Ground-state bootstrap of a soft mode with three components

On the whole of ℝ³, with ħ = 1, H = ½(p_x² + p_y² + p_z²) + V and
  V = (x² + y² + z²) + 0.25(x² + y² + z²)² + 2(x²y² + x²z² + y²z²) + (xy + yz + xz) + 0.5xyz.
Bound the ground energy E₀ on both sides.

Bounds, including derived ones, are rounded outwards (lower ones down, upper ones up). Widths and growth factors come from the printed numbers, and keep two significant digits.

Expanded, V = 0.25x⁴ + 2.5x²y² + 2.5x²z² + 0.25y⁴ + 2.5y²z² + 0.25z⁴ + 0.5xyz + x² + xy + xz + y² + yz + z². The ground state is invariant under (y, z) → (z, y) and (x, y) → (y, x). The partial derivatives of V are
  V_x = x³ + 5xy² + 5xz² + 0.5yz + 2x + y + z
  V_y = 5x²y + y³ + 5yz² + 0.5xz + x + 2y + z
  V_z = 5x²z + 5y²z + z³ + 0.5xy + x + y + 2z
Stationarity, ⟨[H, O]⟩ = 0, gives
  O = xp_x: ⟨p_x²⟩ = ⟨x⁴⟩ + 5⟨x²y²⟩ + 5⟨x²z²⟩ + 0.5⟨xyz⟩ + 2⟨x²⟩ + ⟨xy⟩ + ⟨xz⟩
  O = p_x: ⟨x³⟩ + 5⟨xy²⟩ + 5⟨xz²⟩ + 0.5⟨yz⟩ + 2⟨x⟩ + ⟨y⟩ + ⟨z⟩ = 0
So E₀ = ⟨ε⟩, with ε = 0.75x⁴ + 7.5x²y² + 7.5x²z² + 0.75y⁴ + 7.5y²z² + 0.75z⁴ + 1.25xyz + 2x² + 2xy + 2xz + 2y² + 2yz + 2z².

Every state has ⟨O†O⟩ ≥ 0, and the ground state also has ⟨O†[H, O]⟩ ≥ 0, as O cannot lower its energy. For O = ∂_x + W, with a polynomial W, these are ⟨P⟩ ≥ 0 and ⟨N⟩ ≥ 0, where
  P = xV_x + W² − W_x, N = ½V_xx − 2WV_x + 0.5|∇W|², and likewise in the other variables.

From below:
  O = ∂_x + 1.7x + 0.2y + 0.2z + 0.1yz: P₁ = x⁴ + 5x²y² + 5x²z² + 0.01y²z² + 0.84xyz + 0.04y²z + 0.04yz² + 4.89x² + 1.68xy + 1.68xz + 0.04y² + 0.08yz + 0.04z² − 1.7
  O = ∂_y + 0.2x + 1.7y + 0.2z + 0.1xz: P₂ = 5x²y² + 0.01x²z² + y⁴ + 5y²z² + 0.04x²z + 0.84xyz + 0.04xz² + 0.04x² + 1.68xy + 0.08xz + 4.89y² + 1.68yz + 0.04z² − 1.7
  O = ∂_z + 0.2x + 0.2y + 1.7z + 0.1xy: P₃ = 0.01x²y² + 5x²z² + 5y²z² + z⁴ + 0.04x²y + 0.04xy² + 0.84xyz + 0.04x² + 0.08xy + 1.68xz + 0.04y² + 1.68yz + 4.89z² − 1.7
  ε − 0.5P₁ − 0.5P₂ − 0.5P₃ = 0.25x⁴ + 2.495x²y² + 2.495x²z² + 0.25y⁴ + 2.495y²z² + 0.25z⁴ − 0.02x²y − 0.02x²z − 0.02xy² − 0.01xyz − 0.02xz² − 0.02y²z − 0.02yz² − 0.485x² + 0.28xy + 0.28xz − 0.485y² + 0.28yz − 0.485z² + 2.55
This is 2.27 plus a sum of squares, whose exact Gram matrix has size 9.
Hence E₀ ≥ 2.27.

From above:
  O = ∂_x + 2.8x + 0.1y + 0.1z: N₄ = −5.6x⁴ − 0.2x³y − 0.2x³z − 28x²y² − 28x²z² − xy³ − xy²z − xyz² − xz³ − 2.8xyz − 0.1y²z − 0.1yz² − 9.7x² − 6xy − 6xz + 2.3y² − 0.4yz + 2.3z² + 4.93
  O = ∂_y + 0.1x + 2.8y + 0.1z: N₅ = −x³y − 28x²y² − x²yz − 0.2xy³ − xyz² − 5.6y⁴ − 0.2y³z − 28y²z² − yz³ − 0.1x²z − 2.8xyz − 0.1xz² + 2.3x² − 6xy − 0.4xz − 9.7y² − 6yz + 2.3z² + 4.93
  O = ∂_z + 0.1x + 0.1y + 2.8z: N₆ = −x³z − x²yz − 28x²z² − xy²z − 0.2xz³ − y³z − 28y²z² − 0.2yz³ − 5.6z⁴ − 0.1x²y − 0.1xy² − 2.8xyz + 2.3x² − 0.4xy − 6xz + 2.3y² − 6yz − 9.7z² + 4.93
  −ε − 0.2N₄ − 0.2N₅ − 0.2N₆ = 0.37x⁴ + 0.24x³y + 0.24x³z + 3.7x²y² + 0.4x²yz + 3.7x²z² + 0.24xy³ + 0.4xy²z + 0.4xyz² + 0.24xz³ + 0.37y⁴ + 0.24y³z + 3.7y²z² + 0.24yz³ + 0.37z⁴ + 0.02x²y + 0.02x²z + 0.02xy² + 0.43xyz + 0.02xz² + 0.02y²z + 0.02yz² − 0.98x² + 0.48xy + 0.48xz − 0.98y² + 0.48yz − 0.98z² − 2.958
This is −3.75 plus a sum of squares, whose exact Gram matrix has size 9.
Hence E₀ ≤ 3.75.

Give weight 1 to x, y and z and weight 2 to each momentum. Both conditions, for all O up to a total weight, and stationarity, for products of two such O, form a semidefinite program in the moments. Its least and greatest ⟨H⟩ bound E₀, and its duals are checked exactly. The width between the bounds is relative to the zero-point energy, E₀ − min V ≈ 2.79.

constraints | free moments | lower | upper | width | seconds
⟨V⟩ with position moments only | 10 | −0.0001 | none | — | 0.02
weight 2, without ⟨O†[H, O]⟩ ≥ 0 | 9 | 2.29 | none | — | 0.02
weight 2 (13 operators) | 13 | 2.29 | 3.70 | 0.51 | 0.03
weight 3 (32 operators) | 34 | 2.7849 | 2.823 | 0.014 | 0.2
weight 4 (71 operators) | 62 | 2.787613 | 2.78801 | 1.4×10⁻⁴ | 2
weight 5 (140 operators) | 118 | 2.78763327 | 2.78763394 | 2.4×10⁻⁷ | 16

Trial states give E₀ ≤ 2.835 (Hartree product) and E₀ ≤ 2.78763336 (24 oscillator states a variable). The bootstrap's upper bound passes the first at weight 3.

With constraints left out at weight 4, each bound's distance from the opposite end of the best interval, [2.78763327, 2.78763336], grows by the factor in brackets:

restriction | lower | upper
no product of two momenta | 2.78742 (×10) | 2.78805 (×1.1)
no O above weight 2 mixes variables | 2.44 (×17000) | 3.46 (×1800)
⟨O†O⟩ only without momenta | 2.52 (×13000) | 2.861 (×190)
⟨O†[H, O]⟩ ≥ 0 only to weight 3, stationarity kept | 2.7849 (×130) | 2.823 (×94)
⟨O†O⟩ only to weight 3 | 2.7850 (×130) | 2.7960 (×22)

The same constraints bound other means. The further columns are uncertified.

mean of | certified at weight 4 | a loose optimum at weight 2, without ⟨O†[H, O]⟩ ≥ 0 | Hartree product state
x | [0.001087, 0.001153] | 0.0024 | 0 within 10⁻⁴
x² | [0.23370, 0.23393] | 0.31 | 0.23
xy | [−0.01870, −0.01859] | −0.035 | 0 within 10⁻⁴
x⁴ | [0.16165, 0.16198] | 0.28 | 0.15
p_x² | [1.09552, 1.09579] | 0.84 | 1.11

O = y − z + 0.02xy − 0.02xz − 0.09x²y + 0.09x²z + 0.01xy² − 0.01xz² has zero mean, ⟨O[H, O]⟩ ≤ 0.9606 and ⟨O²⟩ ≥ 0.4857, so E₁ − E₀ ≤ 1.978 (diagonalization gives 1.969). The variance of x is at least 0.233, so the dipole sum rule makes its polarizability at least 4 × 0.233² ≥ 0.217. The harmonic approximation min V + ½Σω, with min V ≈ 0 and ω ≈ 1, 1, 2, gives 2, which is provably too low.